Magnetization steps of spins 1/2 on a polyhedron of 12 triangles and 1 hexagon

All 10 sites have spin s = 1/2. H = Σ J Sᵢ·Sⱼ over 21 bonds:
J = 1 on the path 1–2–…–10, 1–6, 1–10, 2–8, 2–10, 3–8, 4–7, 4–8, 5–7, 6–10, 7–9, 7–10, 8–10
Bound the lowest energy E(S) of each total spin. With M the total Sᶻ, which M are provably the ground state's in H − hM?

Bounds on E(S) are rounded outwards (lower ones down, upper ones up), and the largest ε is rounded up. Gaps, steps and percentages come from the printed numbers.

The polarized state has E(5) = 21×0.25 = 5.25. A magnon Σ uᵢS⁻ᵢ lowers this by ε if εuᵢ = Σⱼ J sⱼ(uᵢ − uⱼ). Here Σⱼ J sⱼ is 1.5 on {1,3,5,9}, 2 on {2,4,6} and 3 on {7,8,10}, which leads to ε(ε − 1)²(ε − 5/2)(ε² − (9/2)ε + 4)(ε² − 6ε + 17/2)² = 0. The largest ε is the top root of ε² − 6ε + 17/2, just under 3.7072 (2-fold). Magnons are bosons whose hard cores and SᶻSᶻ repulsion (J > 0) only raise the energy, so E(5 − k) ≥ 5.25 − 3.7072k, and ε is the saturation field.

For S = 3, split H − (35/12)M into solvable pieces, whose minima add up to a lower bound. S(A) sums the spins on the sites A, and a ⊗ b → c gives the sizes of two spins and of their sum. M′ is a piece's own M:
  (1/12) S₁·S₂ − (1/12)M′ is least at 1/2 ⊗ 1/2 → 0: (1/12)×(−3/4) − (1/12)×0 = −1/16; likewise S₁·S₆, S₂·S₃, S₃·S₄, S₄·S₅ and S₅·S₆
  (5/12) S₂·S(1,3) − (5/8)M′ is least at 1/2 ⊗ 1 → 1/2: (5/12)×(−1) − (5/8)×(1/2) = −35/48; likewise S₄·S(3,5) and S₆·S(1,5)
  (1/6) S₇·S(4,9) − (1/4)M′ is least at 1/2 ⊗ 1 → 1/2: (1/6)×(−1) − (1/4)×(1/2) = −7/24; likewise S₇·S(6,9), S₈·S(2,9), S₈·S(4,9), S₁₀·S(2,9) and S₁₀·S(6,9)
  (1/4) S(1,2,10)² − (3/4)M′ is least at spin 1/2: (1/4)×(3/4) − (3/4)×(1/2) = −3/16; likewise S(1,6,10)², S(2,3,8)², S(3,4,8)², S(4,5,7)² and S(5,6,7)²
  (1/6) S(2,8,10)² − (1/8)M′ is least at spin 1/2: (1/6)×(3/4) − (1/8)×(1/2) = 1/16; likewise S(4,7,8)² and S(6,7,10)²
  (1/3) S(7,8,9,10)² − (2/3)M′ is least at spin 0: (1/3)×0 − (2/3)×0 = 0
Bonds in several pieces get their full J: 1/2 + 5/12 + 1/12 = 1 on 1–2; 2×1/2 = 1 on 1–10; 1/2 + 1/3 + 1/6 = 1 on 2–8; 2/3 + 1/3 = 1 on 7–8; 2/3 + 2×1/6 = 1 on 7–9 (and bonds equivalent by symmetry). The pieces' fields total 2×3/4 + 2×5/8 + 2×1/12 = 35/12 on 1, 3, 5; 2×3/4 + 5/8 + 2×1/4 + 1/8 + 2×1/12 = 35/12 on 2, 4, 6; 2×3/4 + 2/3 + 2×1/4 + 2×1/8 = 35/12 on 7, 8, 10; 2/3 + 6×1/4 = 13/6 on 9. The field missing on single spins costs at most (3/4)×(1/2) = 3/8. Subtract the squares' s(s+1) terms, 11/2. The sum is −6×1/16 − 3×35/48 − 6×7/24 − 6×3/16 + 3×1/16 − 3/8 − 11/2 = −89/8, so at M = S, E(S) ≥ −89/8 + (35/12)S.

A moment bound minimizes ⟨H⟩ requiring only ⟨O†O⟩ ≥ 0 for spin polynomials O of a given degree (at degree 3, scalars and vectors on connected sites), and that S² acts as S(S+1) in the moments used. From degree 2 it also uses two facts about a sector's lowest state: ⟨[H, Sᵢ·Sⱼ×Sₖ]⟩ = 0, and ⟨[O, [H, O]]⟩ ≥ 0 for O = Σ c Sᵢ·Sⱼ. At S = 3 the sizes are 12 (<0.1 s), 132 (0.1 s) and 588 (0.7 s) moments. Certified bounds on E(S), with the pieces retuned for each S:
S | multiplets | magnons ≥ | pieces ≥ | degree 1 ≥ | degree 2 ≥ | degree 3 ≥ | trial ≤
4 | 9 | 1.542 | 1.083 | −2.329 | 1.519 | 1.542 | 1.543
3 | 35 | −2.165 | −2.375 | −4.620 | −1.284 | −1.178 | −1.164
2 | 75 | −5.872 | −5.000 | −6.253 | −3.253 | −3.107 | −3.027
1 | 90 | −9.579 | −5.875 | −7.250 | −4.446 | −4.310 | −4.235
0 | 42 | −13.286 | −6.000 | −7.584 | −4.786 | −4.680 | −4.672

Relative to the spectrum's width, about 5.25 + 4.672 = 9.922, the worst gaps to the trial energies are 87% for magnons (at S = 0), 20% for pieces (at S = 2), 39% for degree 1 (at S = 4), 2.3% for degree 2 (at S = 2) and 0.81% for degree 3 (at S = 2).

M = S is lowest wherever its trial energy − hS is below the lower bound − hS′ of every other spin S′. That proves these steps below saturation:
  M = 0 between h = 0 and −4.31 + 4.672 = 0.362
  M = 1 between h = −4.235 + 4.68 = 0.445 and −3.107 + 4.235 = 1.128
  M = 2 between h = −3.027 + 4.31 = 1.283 and −1.178 + 3.027 = 1.849
  M = 3 between h = −1.164 + 3.107 = 1.943 and 1.542 + 1.164 = 2.706
  M = 4 between h = 1.543 + 1.178 = 2.721 and 5.25 − 1.543 = 3.707
The widest of these, at 4/5 of the full M, spans 27% of the saturation field.